Diffusion coefficient of crowding-limited Kawasaki dynamics of a lattice gas with nearest-neighbour attraction

Each site of an infinite chain is empty (0) or holds a particle (1). Strings of adjacent sites change at these rates:
0100 ⇌ 0010: 1 both ways
0101 ⇌ 0011: 1/2 forward, 1/6 back
1100 ⇌ 1010: 1/6 forward, 1/2 back
1101 ⇌ 1011: 1/12 both ways
The equilibrium is a Markov chain along the line, in which 1 follows 0 with probability 1/4 and 0 follows 1 with probability 1/2. Particles are conserved, so there is no gap: if nothing else is conserved, hydrodynamics predicts that a wave of small wave number k relaxes at the rate Dk². Bound the Green–Kubo coefficient D.

Bounds are rounded outwards (lower ones down, upper ones up). Percentages come from the printed bounds, and the one after “at least” is rounded down.

The density is 1/3, and the particle number's variance per site is χ = (2/9)(5/4)/(3/4) = 10/27. By the Varadhan–Spohn formula, Dχ is the infimum of ΣPc(d + δG)². The sum is over the forward moves, of probability P, rate c and particle displacement d, and δG is the change in any weighted count G of local patterns. G = 0 gives Dχ ≤ (1/16) + (1/48)(1/2) + (1/16)(1/6) + (1/48)(1/12) = 49/576, so D ≤ 147/640.

Upper bounds. Let N count a pattern, with * for any site. Scaling one count optimally removes b²/A, where b = ΣPc·d·δG and A = ΣPc·δG². For G = N(1*11) − N(11*1), the flux Pc, in units of 1/36864, splits by (d, δG) as (1, −1): 420, (1, 0): 2101, (1, 1): 570, (1, 2): 45. The distinct gains from a pattern of up to 4 sites that contains no 0, alone or less its mirror image:
G | b | A | D ≤
N(1*11) | 5/1536 | 1/64 | 0.2279
N(1*11) − N(11*1) | 5/768 | 65/2048 | 0.2261

Lower bounds. Take other reversible rates a, of either sign, on the same moves, such that forward minus backward rates in a window equal h(window less its last site) − h(window less its first). Then ΣPa·δG = 0 for every G, and Cauchy–Schwarz gives Dχ ≥ (ΣPad)²/Σ(Pa²/c).
With each rule padded to 4 sites, take a = 19 for 0100→0010, 15 for 0101→0011, 5 for 1100→1010, 1 for 1101→1011. Then h = 19[*1*] − 14[*11] + 4[1*1] − 14[11*] + 10[111], where brackets test a pattern. So Dχ ≥ (11/6)²/(665/16), and D ≥ 0.2183.
With each rule padded to 6 sites, take a = 20 for 001000→000100, 19 for 001001→000101, 19 for 101000→100100, 18 for 101001→100101, 12 for 001010→000110, 15 for 001011→000111, 9 for 101010→100110, 12 for 101011→100111, 4 for 011000→010100, 3 for 011001→010101, 5 for 111000→110100, 4 for 111001→110101, 1 for 011011→010111, 1 for 111010→110110, 2 for 111011→110111, and otherwise 0. Then h = 20[**1**] − [**1*1] − 16[**11*] + 2[**111] + [*1**1] + 7[*1*1*] − 4[*1*11] − 16[*11**] + 10[*111*] + 2[*1111] + [1**1*] − [1*1**] − 2[1*1*1] + 2[1*111] − 4[11*1*] + 2[11*11] + 2[111**] + 2[111*1] + 2[1111*] − 4[11111]. So Dχ ≥ (85/48)²/(4869/128), and D ≥ 0.2225.

Optimizing over all patterns, or all such rates, within a window:
sites | independent choices of a | D ≥ | D ≤ | seconds
2 | – | – | 0.2297 | <0.01
3 | – | – | 0.2297 | <0.01
4 | 2 | 0.2183 | 0.2261 | 0.01
5 | – | – | 0.22535 | 0.01
6 | 4 | 0.2227 | 0.22515 | 0.03
7 | – | – | 0.22509 | 0.1
8 | 10 | 0.22446 | 0.22507 | 0.7
10 | 32 | 0.22484 | – | 1

So 0.22484 ≤ D ≤ 0.22507, a width of 0.10% of the upper bound. The uncorrelated estimate G = 0 is too high by at least 2.0%.